Closed walks for free fermions on the infinite diamond lattice

Each site has one fermion mode, and the number of particles is free. Letters name the sites of a cell, subscripts give the cell's coordinates, and H is the sum of h over all translations. Enclose the ground-state energy per cell, e₀, for
  (a) h = (−3a₀₀₀†b₀₀₀ − 2b₀₀₀†a₁₀₀ − 2b₀₀₀†a₀₁₀ − 2b₀₀₀†a₀₀₁ + h.c.)
  (b) h = (−2a₀₀₀†b₀₀₀ − b₀₀₀†a₁₀₀ − b₀₀₀†a₀₁₀ − b₀₀₀†a₀₀₁ + h.c.)
  (c) h = (−3a₀₀₀†b₀₀₀ − b₀₀₀†a₁₀₀ − b₀₀₀†a₀₁₀ − b₀₀₀†a₀₀₁ + h.c.)
  (d) h = (a₀₀₀†b₀₀₀ − b₀₀₀†a₁₀₀ − b₀₀₀†a₀₁₀ − b₀₀₀†a₀₀₁ + h.c.)

Bounds, including intermediate ones, are rounded outwards (lower ones down, upper ones up). Percentages come from the rounded numbers as printed.

(a) Let T be the one-particle matrix, with traces per cell. Filling its negative levels gives e₀ = (tr T − S)/2, with S = tr |T|. S is bounded through the traces of powers of T, which are sums over closed walks. Here tr T = 0. Applied to each site's unit vector, T, T² and T³ give the nonzero amplitudes (with × marking repeats)
  site a (and b, in another order): {−3, −2 ×3}, {4 ×6, 6 ×6, 21}, {−99, −76 ×3, −24 ×9, −18 ×3, −16 ×3, −12 ×3, −8 ×6}
Their squared norms add up to tr T² = 2·21 = 42, tr T⁴ = 2·753 = 1506 and tr T⁶ = 2·34869 = 69738. By Hölder's inequality, √((tr T²)³/tr T⁴) ≤ S ≤ √(n tr T²) for n sites. That is √(42³/1506) ≤ S ≤ √(2·42), or 7.0139 ≤ S ≤ 9.1652.

By the rows' sums of absolute values, every level has a size x between 0 and 9. Sum over the levels a polynomial that is nonnegative there, and whose only odd power is x:
  (x − 4)²(9 − x)(x + 17) = −x⁴ + 201x² − 1352x + 2448, so S ≤ (−1506 + 201·42 + 2448·2)/1352 = 1479/169 ≤ 8.7515
  (x² − 10x + 22)²(x² + 20x + 122) = x⁶ − 134x⁴ + 9252x² − 44000x + 59048, so S ≤ (69738 − 134·1506 + 9252·42 + 59048·2)/44000 ≤ 8.5140
Finally, e₀ = −S/2.

Hence −4.2570 ≤ e₀ ≤ −3.5069, a gap of 21% of the upper bound's depth below the spectrum's mean (at 0). A grid of wavevectors gives −4.15 (uncertified).

(b) Here tr T = 0. Applied to each site's unit vector, T, T² and T³ give the nonzero amplitudes
  site a (and b): {−2, −1 ×3}, {1 ×6, 2 ×6, 7}, {−20, −13 ×3, −4 ×12, −2 ×6, −1 ×6}
So tr T² = 2·7 = 14, tr T⁴ = 2·79 = 158 and tr T⁶ = 2·1129 = 2258. By Hölder's inequality, √(14³/158) ≤ S ≤ √(2·14), or 4.1673 ≤ S ≤ 5.2916.

Now x ≤ 5:
  (2x − 5)²(5 − x)(x + 10) = −4x⁴ + 275x² − 1125x + 1250, so S ≤ (−4·158 + 275·14 + 1250·2)/1125 = 1906/375 ≤ 5.0827
  (x² − 6x + 8)²(x² + 12x + 44) = x⁶ − 48x⁴ + 1200x² − 3456x + 2816, so S ≤ (2258 − 48·158 + 1200·14 + 2816·2)/3456 = 2851/576 ≤ 4.9497
  x(x − 3)²(5 − x)(11x² + 121x + 384) = −11x⁶ + 518x⁴ − 9531x² + 17280x, so S ≥ (11·2258 − 518·158 + 9531·14)/17280 = 2123/480 ≥ 4.4229
Finally, e₀ = −S/2.

Hence −2.4749 ≤ e₀ ≤ −2.2114, a gap of 12% of the upper bound's depth below the spectrum's mean (at 0). A grid of wavevectors gives −2.42.

(c) Here tr T = 0. Applied to each site's unit vector, T, T² and T³ give the nonzero amplitudes
  site a (and b): {−3, −1 ×3}, {1 ×6, 3 ×6, 12}, {−45, −23 ×3, −9 ×3, −6 ×9, −3 ×3, −2 ×3, −1 ×6}
So tr T² = 2·12 = 24, tr T⁴ = 2·204 = 408 and tr T⁶ = 2·4224 = 8448. By Hölder's inequality, √(24³/408) ≤ S ≤ √(2·24), or 5.8208 ≤ S ≤ 6.9283.

Now x ≤ 6:
  (x − 3)²(6 − x)(x + 12) = −x⁴ + 99x² − 486x + 648, so S ≤ (−408 + 99·24 + 648·2)/486 = 544/81 ≤ 6.7161
  (x² − 7x + 11)²(x² + 14x + 60) = x⁶ − 65x⁴ + 2225x² − 7546x + 7260, so S ≤ (8448 − 65·408 + 2225·24 + 7260·2)/7546 ≤ 6.6059
Finally, e₀ = −S/2.

Hence −3.3030 ≤ e₀ ≤ −2.9104, a gap of 13% of the upper bound's depth below the spectrum's mean (at 0). A grid of wavevectors gives −3.26.

(d) Here tr T = 0. Applied to each site's unit vector, T, T² and T³ give the nonzero amplitudes
  site a (and b): {−1 ×3, 1}, {−1 ×6, 1 ×6, 4}, {−7 ×3, −2 ×3, −1 ×9, 1 ×3, 2 ×9, 7}
So tr T² = 2·4 = 8, tr T⁴ = 2·28 = 56 and tr T⁶ = 2·256 = 512. By Hölder's inequality, √(8³/56) ≤ S ≤ √(2·8), or 3.0237 ≤ S ≤ 4.

Now x ≤ 4:
  (x − 2)²(4 − x)(x + 8) = −x⁴ + 44x² − 144x + 128, so S ≤ (−56 + 44·8 + 128·2)/144 = 23/6 ≤ 3.8334
  (x² − 5x + 5)²(x² + 10x + 30) = x⁶ − 35x⁴ + 575x² − 1250x + 750, so S ≤ (512 − 35·56 + 575·8 + 750·2)/1250 = 3.7216
  x(2x − 5)²(4 − x)(36x² + 324x + 845) = −144x⁶ + 4504x⁴ − 56325x² + 84500x, so S ≥ (144·512 − 4504·56 + 56325·8)/84500 ≥ 3.2201
Finally, e₀ = −S/2.

Hence −1.8608 ≤ e₀ ≤ −1.6100, a gap of 16% of the upper bound's depth below the spectrum's mean (at 0). A grid of wavevectors gives −1.80.